Three qubits on a chain with YY coupling, and two modes with transverse and longitudinal coupling

With Pauli matrices X, Y, Z and untruncated oscillators a and b, in units of a's quantum,
H = 1.5(Z₁ + Z₂ + Z₃) − 0.5(Y₁Y₂ + Y₂Y₃) + a†a + 2b†b + 0.4(X₁ − X₃)(a + a†) + (0.25(Z₁ + Z₃) − 0.5Z₂)(b + b†).
Bound the ground energy E from below, by sums of squares and by constraints on the ground state's moments.

Bounds are rounded outwards (lower ones down, upper ones up). Gaps and percentages come from the printed numbers.

H is real and commutes with Z₁Z₂Z₃(−1)^(a†a) and the relabelling (3 → 1, 1 → 3, a → −a). A Ritz state with up to 8 quanta gives E ≤ −4.67281080, which is S ≈ 0.0895 below the uncoupled level at −4.5833. Dropping the squares A†A with A = 0.4(X₁ − X₃) + a and 2A†A with A = 0.125(Z₁ + Z₃) − 0.25Z₂ + b leaves −0.5075 + 1.5(Z₁ + Z₂ + Z₃) − 0.5(Y₁Y₂ + Y₂Y₃) + 0.125(Z₁Z₂ + Z₂Z₃) + 0.32X₁X₃ − 0.0625Z₁Z₃, so E ≥ −4.9282, a gap of 2.9 S.

Any other squares A†A may be dropped too, if what remains acts on the qubits alone. Letting A combine a, a†, b, b† and qubit operators of the same symmetry gives −4.6766, closing 99% of that gap. Further terms in A, the best pair first, with the runners-up in brackets:
X₁Z₂X₃a and X₁Z₂X₃a†: −4.6753, 99% closed (in their place, the pair with X₁X₃a would reach about −4.6753 and that with Z₁Z₂Z₃a −4.6754).

Pruned and rounded, such a certificate is H = R + Σ Qᵢⱼvᵢ†vⱼ, with Q positive semidefinite and given by its lower triangle:
v = (X₁ − X₃, i(Y₁ − Y₃), a, a†),
Q = [0.376; −0.367, 0.372; 0.254, −0.155, 0.93; 0.146, −0.155, 0, 0.07].
v = (Z₁ + Z₃, Z₂, b),
Q = [0.032; −0.063, 0.126; 0.25, −0.5, 2].
Expanding reproduces H's terms with oscillators, here up to adjoints and relabelling:
X₁a: 0.254 + 0.146 = 0.4
Z₁b: 0.25
Z₂b: −0.5
a†a: 0.93 + 0.07 = 1
b†b: 2
iY₁a: 0.155 − 0.155 = 0
What remains is R = −1.756 + 0.766(Z₁ + Z₃) + 1.5Z₂ − 0.5(Y₁Y₂ + Y₂Y₃) + 0.126(Z₁Z₂ + Z₂Z₃) + 0.752X₁X₃ + 0.744Y₁Y₃ − 0.064Z₁Z₃, whose lowest eigenvalue gives E ≥ −4.688. This short version closes 94% of the first gap.

Allowing every A that is linear in the oscillators is the same as minimizing ⟨H⟩ over moments of degree 2 with all ⟨A†A⟩ ≥ 0, and gives −4.6728139. An eigenstate also has ⟨[H, O]⟩ = 0.
A ground state has ⟨O†[H, O]⟩ ≥ 0 as well, since O cannot lower its energy. The cases that limit the fourth moments are
O = a²: ⟨0.8(X₁a†²a − X₃a†²a) + 2a†²a²⟩ ≤ 0.
O = ab: ⟨0.25(Z₁a†b†a + Z₃a†b†a) − 0.5Z₂a†b†a + 0.4(X₁a†b†b − X₃a†b†b) + 3a†b†ab⟩ ≤ 0.
O = b²: ⟨0.5(Z₁b†²b + Z₃b†²b) − Z₂b†²b + 4b†²b²⟩ ≤ 0.

In the table O runs over the products whose commutator fits the degree, and ⟨Oᵢ†[H, Oⱼ]⟩ is a positive matrix. A row keeps the bound from a subset of its constraints if that came out higher.
constraints | moments | lower bound | gap/S | time
degree 2: squares | 137 | −4.6728139 | 3.5e-5 | 40 ms
and [H, O] | 137 | −4.6728125 | 1.9e-5 | 40 ms
and O†[H, O] | 137 | −4.6728125 | 1.9e-5 | 0.2 s
degree 4: squares alone | 595 | −4.6728139 | 3.5e-5 | 1 s
and O†[H, O] for O = a², ab, b² | 595 | −4.67281120 | 4.5e-6 | 2 s
and [H, O] | 595 | −4.67281089 | 1.0e-6 | 3 s
and O†[H, O] | 595 | −4.67281089* | 1.0e-6 | 20 s
*Proved, but the solver was too inaccurate to tell whether these constraints give more.
Squares of degree 4 alone gain nothing, as their quartic terms cannot cancel. The solver's residuals are bounded with the ground state's ‖aᵏψ‖ ≤ 0.8ᵏ and ‖bᵏψ‖ ≤ 0.5ᵏ, which follow from taking those powers for O. Maximizing ⟨H⟩ under the last row's constraints gives E ≤ −4.672780 with no trial state.

With ⟨H⟩ held below the Ritz bound, the sixth row encloses these moments of the equal mixture of ground states:
moment | first row's optimum (uncertified) | proved
⟨Z₁⟩ | −0.960 | [−0.9601, −0.9600]
⟨Z₂⟩ | −0.973 | [−0.9730, −0.9729]
⟨Y₁Y₂⟩ | 0.166 | [0.1655, 0.1656]
⟨X₁a⟩ | −0.124 | [−0.1243, −0.1242]
⟨Z₁b⟩ | 0.001 | [0.0014, 0.0015]
⟨Z₂b⟩ | 0.005 | [0.0047, 0.0048]
⟨a²⟩ | 0.099 | [0.0994, 0.0995]
⟨a†a⟩ | 0.034 | [0.0340, 0.0341]
⟨b†b⟩ | 3e-4 | [0.0002, 0.0003]